Relaxation rate of a kinetically constrained spin chain

In equilibrium the sites of an infinite chain independently hold 0 or 1, with probabilities 1/2 and 1/2. Site i is redrawn at rate 1 in the surroundings ·11, at rate 2 in the surroundings ·01 and at rate 3 in the surroundings ·10 (the dot is site i), and is frozen otherwise. Bound the generator's gap Δ.

All bounds are rounded outwards (lower ones down, upper ones up). The percentage width comes from the printed bounds.

Minus the generator is H = Σhᵢ, where hᵢ = g(1 − average over site i), and the rate g depends on the context, which is written with a dot for that site. A site with 11 on its right is always mobile, so that string can spread to free any site, and only constants are invariant.

On 2 free sites (in parentheses) between fixed ones, the nonzero blocks of H are
(00,01,10,11)01: [[2,−2,0,0], [−2,5,0,−3], [0,0,2,−2], [0,−3,−2,5]]/2, characteristic polynomial x(x − 2)(x² − 5x + 3), eigenvalues 0, (5 − √13)/2, 2, (5 + √13)/2
(00,01,10,11)10: [[5,−3,−2,0], [−3,4,0,−1], [−2,0,5,−3], [0,−1,−3,4]]/2, characteristic polynomial x(x − 3)(2x² − 12x + 13), eigenvalues 0, (6 − √10)/2, 3, (6 + √10)/2
(00,01,10,11)11: [[3,−1,−2,0], [−1,2,0,−1], [−2,0,3,−1], [0,−1,−1,2]]/2, characteristic polynomial x(x − 1)(2x² − 8x + 7), eigenvalues 0, 1, (4 − √2)/2, (4 + √2)/2
(01,11)00: [[3,−3], [−3,3]]/2, eigenvalues 0, 3

On 3 free sites, the slowest blocks of H are
(000,001,010,011,100,101,110,111)01: [[2,−2,0,0,0,0,0,0], [−2,7,0,−3,0,−2,0,0], [0,0,5,−2,0,0,−3,0], [0,−3,−2,6,0,0,0,−1], [0,0,0,0,2,−2,0,0], [0,−2,0,0,−2,7,0,−3], [0,0,−3,0,0,0,5,−2], [0,0,0,−1,0,−3,−2,6]]/2, characteristic polynomial x(x − 2)(x² − 5x + 3)(2x⁴ − 26x³ + 111x² − 173x + 73), eigenvalues 0, 0.661, (5 − √13)/2, 2, 2.22, …
(000,001,010,011,100,101,110,111)11: [[3,−1,−2,0,0,0,0,0], [−1,4,0,−1,0,−2,0,0], [−2,0,6,−1,0,0,−3,0], [0,−1,−1,3,0,0,0,−1], [0,0,0,0,3,−1,−2,0], [0,−2,0,0,−1,4,0,−1], [0,0,−3,0,−2,0,6,−1], [0,0,0,−1,0,−1,−1,3]]/2, characteristic polynomial x(x − 1)²(2x² − 8x + 7)(2x³ − 20x² + 62x − 59), eigenvalues 0, 1 (×2), (4 − √2)/2, 1.86, (4 + √2)/2, …

A short certificate, checked exactly, is M = 0.04{h₁,h₂} + 0.54{h₂,h₃} + 0.31{h₃,h₄} + 0.11{h₄,h₅} + 0.35{h₁,h₃} + 0.36{h₂,h₄} + 0.29{h₃,h₅} + 0.4{h₁,h₄} + 0.6{h₂,h₅} + {h₁,h₅} + ΣᵢΣ_P aᵢ(P) g(P) Pᵢ ≥ 0, where h = Σg(P) P, with one projector P for each context:
context | g | a₁, a₂, a₃, a₄, a₅ | g − Σa
·01 | 2 | 0.42, 0.27, 0.55, 0.41, 0.26 | 0.09
·10 | 3 | 0.3, 0.9, 0.8, 0.65, 0.26 | 0.09
·11 | 1 | −0.5, 0.7, 0, 0.65, 0.06 | 0.09
The anticommutators have total weight 1 at each distance up to 4, as in H², and farther terms commute and have products ≥ 0. So the translates of M add up to at most H² − 0.09H, and Δ ≥ 0.09.

Upper bounds. A test function Σₓe^(ikx)uₓ gives Δ ≤ f/S, its Dirichlet form over its variance, per site. Below, [w] is 1 where the string w occurs and 0 elsewhere. For u = [000000] at k = 0, f sums probability × rate × |change|² over one direction of each move that contributes: 00000(1→0)01 1/256 × 1 × 4; 00000(1→0)10 1/256 × 3/2 × 1; 00000(1→0)11 1/256 × 1/2 × 1; 10000(1→0)01 1/256 × 1 × 1. S is the Fourier sum of the covariances at all distances. The best few distinct bounds from each length of string, with k the best multiple of π/2 or π/3 for each u:
u | mean | covariance at distance 0, 1, … | k | S | f | Δ ≤
[0] | 1/2 | 1/4 | 0 | 1/4 | 3/8 | 3/2
[00] | 1/4 | 3/16, 1/16 | 0 | 5/16 | 7/16 | 7/5
[01] | 1/4 | 3/16, −1/16 | π | 5/16 | 11/16 | 11/5
[000] | 1/8 | 7/64, 3/64, 1/64 | 0 | 15/64 | 7/32 | 14/15
[100] | 1/8 | 7/64, −1/64, −1/64 | π/2 | 9/64 | 5/32 | 10/9
[0000] | 1/16 | 15/256, 7/256, 3/256, 1/256 | 0 | 37/256 | 7/64 | 28/37
[00000] | 1/32 | 31/1024, 15/1024, 7/1024, 3/1024, … | 0 | 83/1024 | 7/128 | 56/83
[000000] | 1/64 | 63/4096, 31/4096, 15/4096, 7/4096, … | 0 | 177/4096 | 7/256 | 112/177
Optimizing u on 2, 3, 7, 9 sites (2, 4, 64, 256 parameters, 0.3 s) gives Δ ≤ 1.35, 0.878, 0.496, 0.436.

Lower bounds. Let εₘ be the least nonzero level of m consecutive terms with the worst fixed boundary. Terms more than 2 apart commute, so their products are ≥ 0, and ‖h‖ ≤ 3. Squaring the block and adding its translates, as Knabe did, then gives Δ ≥ (mεₘ − 2² × 3)/(m − 2), which no length below makes positive. More flexibly, a semidefinite program makes Σᵢⱼhᵢhⱼ/(m − |i − j|) − γΣhᵢ/m + Y⊗1 − 1⊗Y ≥ 0 on the block, where Y acts on the excited states of m − 1 terms, within each class of strings that they connect. Over all translates Y cancels and only distant products are missing, so H² ≥ γH and Δ ≥ γ.
m | largest matrix | εₘ ≥ | that boundary | unknowns in Y | γ | seconds
3 | 8 | 0.6613 | …01 | 19 | fails (≈ −0.50) | 0.01
4 | 16 | 0.5346 | …01 | 91 | 0.0562 | 0.04
5 | 32 | 0.4837 | …01 | 395 | 0.230 | 0.1
6 | 64 | 0.4485 | …01 | 1643 | 0.267 | 1
7 | 128 | 0.4237 | …01 | 6699 | 0.283 | 35
8 | 256 | 0.4050 | …01 | – | not run | 0.1

What mattered at m = 6. Each version of that inequality is limited by a worst block state (uncertified), whose products at distance 0, 1, … add up to about the best γ, in units of its energy. With Y = 0 it has 10, 9, 18, 22, 11, 30% of its energy on successive terms, whereas Y forces equal shares.
version | % of its energy in the leading contexts | products by distance | γ
Y = 0 | ·01: 77, ·10: 18, ·11: 5 | 2.133, −0.518, −1.970, 0.126, 0.058, 0.007 | none
no products beyond distance 2 | ·01: 73, ·10: 18, ·11: 9 | 2.088, −0.320, −1.840 | none
full | ·01: 75, ·10: 16, ·11: 9 | 2.073, −0.262, −1.722, 0.104, 0.066, 0.009 | 0.267

So 0.283 ≤ Δ ≤ 0.436, a width of 35% of the upper bound.